How much frustration a ferromagnet on a partly triangle-decorated hexagonal close-packed lattice survives, J = (J₁, −1, −0.25)

Spins 1/2 sit on the infinite hexagonal close-packed lattice with an extra site joined to both ends of each bond of one kind. Its 3D cell has eight sites (A1, A2, B1 to B6), and A1(1,0,0) is A1 shifted by (1,0,0) cells. Each cell's 24 bonds form three symmetry classes:
class 1, J₁ > 0: A1–A1(1,0,0), A1–A1(0,1,0), A1–A1(1,1,0), A2–A2(1,0,0), A2–A2(0,1,0), A2–A2(1,1,0) (original bonds, making sheets)
class 2, J₂ = −1: A1–B1, A1–B1(−1,0,0), A1–B2, A1–B2(1,1,0), A1–B5, A1–B5(0,−1,0), A2–B3, A2–B3(−1,−1,0), A2–B4, A2–B4(−1,0,0), A2–B6, A2–B6(0,−1,0) (making sheets)
class 3, J₃ = −0.25: A1–A2, A1–A2(−1,0,0), A1–A2(0,1,0), A1–A2(0,0,1), A1–A2(−1,0,1), A1–A2(0,1,1) (original bonds, making a connected net)
H = Σ J Sᵢ·Sⱼ counts each bond once, with ħ = 1. Bound J₁*, the largest J₁ at which the fully polarized state is a ground state.

Bounds are rounded outwards (lower ones down, upper ones up). Gaps come from the printed bounds.

Let p₁, p₂, p₃ average the singlet projector Π = 1/4 − S·S by class. A cell's energy exceeds the polarized state's by −6J₁p₁ + 12p₂ + 1.5 p₃. Three spins obey aΠ₁₂ + bΠ₂₃ ≥ Π₁₃/(1/a + 1/b) for a, b > 0, like conductances in series. The path A1–B1–A1(1,0,0) spans a class-1 bond. Sharing each ferromagnetic coupling among that path's symmetry copies gives 1 to each of its two class-2 bonds. So J₁* ≥ 1/(2 × 1) = 1/2.

To test magnons of long wavelength, tilt the spins by small angles proportional to u = 0, 2, 3, −3, 5, 5, 0, 2 on A1, A2, B1, B2, B3, B4, B5, B6, growing by 6, 0 and 0 per cell along the axes. A bond's Π is then proportional to (Δu)², and by class Σ(Δu)² is 4 × 6² = 144, 8 × 3² = 72 and 4 × 2² + 2 × 4² = 48. So J₁* ≤ (72 + 0.25 × 48)/144 = 7/12 < 0.584.

A search for compact bound states of two, three or four magnons found none that beats one magnon.

Spread the coefficients of −6J₁p₁ + 12p₂ + 1.5 p₃ over a cluster to make an operator W, perhaps with added terms whose weights cancel over equivalent places. If W ≥ 0, then summing its symmetry copies shows that no state lies below the polarized one, so J₁* ≥ J₁. Here is one of 8 clusters tried with tuned weights, the best trade-off of bound and simplicity in its size range:
I, a triangle with two of its 39 neighbours: A1, A2, A2(0,1,0), A2(−1,0,0), B6
The table has the best J₁ at which a search by Newton's method certified each, to 0.001, with the number of free weights in brackets.
cluster | sites | equal weights | tuned weights | added pair terms | added four-site terms | gap relative to 0.584 | seconds
I | 5 | 0.083 | 0.583 (2) | none free | 0.583 (3) | 0.17% | 0.1

At J₁ = 0.58, number the sites of I from 1 to 5 and share out these weights evenly:
Π, class 1, total −3.48: −3.16 over 2–3; −0.32 over 2–4, 3–4
Π, class 2, total 12: 12 over 2–5, 3–5
Π, class 3, total 1.5: 1 over 1–2, 1–3; 0.5 over 1–4
Interval Cholesky factorization proves W ≥ 0.0088 outside the polarized multiplet, where it vanishes, so J₁* ≥ 0.58. The table's 0.583 comes from a separate certificate at that J₁, with the weights tuned to seven decimals.

The best lower bound is the table's entry for I with tuned weights, whose certificate isn't printed. So 0.583 ≤ J₁* ≤ 0.584. The two sides are only 0.001 apart.